Cutting a C₂₂H₁₆ cation with four hexagons into fragments: lower bounds in the Hubbard model

The neutral parent is C₂₂H₁₆, with the SMILES C=C1C=CC=C2C1=CC=C1C(=CC3=CC=CC=C3)C=CC=C12. Its 22 carbons, numbered in that order, have one π orbital each, and the 25 bonds are 1–2–…–18, 19–20–21–22, 2–7, 6–22, 10–22, 11–19 and 13–18. The Hamiltonian is H = −t Σ hᵢⱼ + U Σ nᵢ↑nᵢ↓, where hᵢⱼ = Σσ (c†ᵢσ cⱼσ + h.c.) hops along a bond. Here t = 1 and U = 12, so energies are in units of t.

We bound E₀, the lowest energy of this finite lattice model with 21 π electrons, using interacting pieces of at most six atoms.

Bounds are rounded outwards (lower ones down, upper ones up, after a tiny safety margin that can shift even round values). Gaps and percentages come from the printed numbers.

From above, the best determinant found gives −5.244 and a matrix-product state of bond dimension 300 gives E₀ ≤ −7.430, with a hopping energy of −12.2. For a lower bound, put xᵢ = nᵢ − 1 and qᵢ = xᵢ²/2. Since Σxᵢ = −1, the on-site terms equal 12Σqᵢ − 6, and any multiple μ(Σxᵢ + 1) can be subtracted. If H is cut into pieces, E₀ is at least the sum of their lowest eigenvalues, each taken over all electron numbers N and spins S (Anderson's bound).

Start with the bonds. Each term is shared equally among those of the 25 pieces that contain it. Here μ = −5.4, which leaves a constant of −0.6. Like pieces share a row.

piece | how many | N, S | energy ≥
−h₁₂ + 12q₁ + 4q₂ + 5.4x₁ + 1.8x₂ | 1 | 1, 1/2 | −0.620
−h₂₃ + 4q₂ + 6q₃ + 1.8x₂ + 2.7x₃ | 10 | 1, 1/2 | −0.752
−h₂₇ + 4(q₂ + q₇) + 1.8(x₂ + x₇) | 5 | 2, 0 | −0.829
−h₃₄ + 6(q₃ + q₄) + 2.7(x₃ + x₄) | 9 | 1, 1/2 | −0.701

So E₀ ≥ −0.6 − 0.620 − 10×0.752 − 5×0.829 − 9×0.701 = −19.194. The pieces' ground states disagree: ⟨q₂⟩ is 0.073 in {2, 7} but 0.299 in {1, 2} (the symmetry-averaged trial state has 0.042). Moving a little of a term to the piece where it contributes the higher energy raises the sum.

The next table tunes the shares, then adds a free-electron piece that spans the whole graph (its minimum is −Σ|one-electron levels|), and then lets overlapping pieces trade terms Sᵢ·Sⱼ, xᵢxⱼ and longer hops that cancel in the sum. Each entry has its own tuned μ. A piece that lies inside a larger one is dropped. A linking piece is a bond that those rings miss, with its neighbours if that makes at most six.

pieces | how many | atoms in each | equal | tuned | free piece | trades | gap/hopping energy | seconds
bonds | 25 | 2 | −18.11 | −18.07 | −17.64 | −17.64 | 84% | 3.9
stars (an atom and its neighbours) | 21 | 3–4 | −11.23 | −9.90 | −9.90 | −9.86 | 20% | 10
connected triples | 35 | 3 | −12.25 | −11.34 | −11.34 | −11.31 | 32% | 16
hexagons with linking pieces | 7 | 4–6 | −9.55 | −8.94 | −8.94 | −8.84 | 12% | 29
connected sets of four | 56 | 4 | −11.83 | −9.55 | −9.55 | −9.42 | 16% | 160
bonds with all their neighbours | 24 | 4–6 | −10.61 | −9.13 | −9.13 | −8.99 | 13% | 85

For the hexagons with linking pieces, the three steps remove 29%, 0% and 5% of the equal shares' gap.

Here is a whole certificate on the hexagons with linking pieces, with the shares from the column “tuned” rounded. Here μ = −4.25, which leaves a constant of −1.75. A piece's slack is its mean in the trial state less its bound.

piece | copies | N, S | energy ≥ | slack
−h₁₂ − 0.45h₂₃ − 0.7h₂₇ + 12q₁ + 8.7q₂ + 2.3q₃ + 3.05q₇ + 4.25x₁ + 3.05x₂ + 0.9x₃ + 1.15x₇ | 1 | 4, 1 | −0.622 | 0.159
−0.55h₂₃ − 0.3(h₂₇ + h₆₇) − (h₃₄ + h₄₅ + h₅₆) + 3.3q₂ + 9.7q₃ + 12(q₄ + q₅) + 5.2q₆ + 2.5q₇ + 1.2x₂ + 3.35x₃ + 4.25(x₄ + x₅) + 2x₆ + 0.8x₇ | 1 | 6, 0 | −1.184 | 0.241
−0.7h₆₇ − (h₆,₂₂ + h₇₈ + h₈₉ + h₉,₁₀) − 0.65h₁₀,₂₂ + 6.8q₆ + 6.45q₇ + 12(q₈ + q₉) + 6.25q₁₀ + 6.65q₂₂ + 2.25(x₆ + x₂₂) + 2.3x₇ + 4.25(x₈ + x₉) + 2.35x₁₀ | 1 | 5, 1/2 | −1.729 | 0.475
−0.55h₁₀,₁₁ − 0.75h₁₁,₁₂ − 0.4h₁₁,₁₉ − 0.35h₁₂,₁₃ + 2.55q₁₀ + 6.85q₁₁ + 6.35q₁₂ + 1.6q₁₃ + 2.05q₁₉ + 0.85x₁₀ + 2.3x₁₁ + 2.25x₁₂ + 0.65(x₁₃ + x₁₉) | 1 | 4, 1 | −0.633 | 0.210
−0.45h₁₀,₁₁ − 0.35h₁₀,₂₂ − 0.6h₁₁,₁₉ − (h₁₉,₂₀ + h₂₀,₂₁ + h₂₁,₂₂) + 3.2q₁₀ + 4.1q₁₁ + 9.95q₁₉ + 12(q₂₀ + q₂₁) + 5.35q₂₂ + 1.05x₁₀ + 1.55x₁₁ + 3.6x₁₉ + 4.25(x₂₀ + x₂₁) + 2x₂₂ | 1 | 5, 1/2 | −1.277 | 0.237
−0.25h₁₁,₁₂ − 0.65h₁₂,₁₃ − 0.35(h₁₃,₁₄ + h₁₃,₁₈) + 1.05q₁₁ + 5.65q₁₂ + 5.8q₁₃ + 1.95(q₁₄ + q₁₈) + 0.4x₁₁ + 2x₁₂ + 1.8x₁₃ + 0.7(x₁₄ + x₁₈) | 1 | 5, 1/2 | −0.449 | 0.131
−0.65(h₁₃,₁₄ + h₁₃,₁₈) − (h₁₄,₁₅ + h₁₅,₁₆ + h₁₆,₁₇ + h₁₇,₁₈) + 4.6q₁₃ + 10.05(q₁₄ + q₁₈) + 12(q₁₅ + q₁₆ + q₁₇) + 1.8x₁₃ + 3.55(x₁₄ + x₁₈) + 4.25(x₁₅ + x₁₆ + x₁₇) | 1 | 6, 0 | −1.320 | 0.081

So E₀ ≥ −1.75 − 0.622 − 1.184 − 1.729 − 0.633 − 1.277 − 0.449 − 1.320 = −8.964. The slacks add up to 1.534, which is this certificate's gap, and 31% of that lies in the piece on {6, 7, 8, 9, 10, 22}. The best entry in the table of all the cuts gives −8.84 ≤ E₀ ≤ −7.430.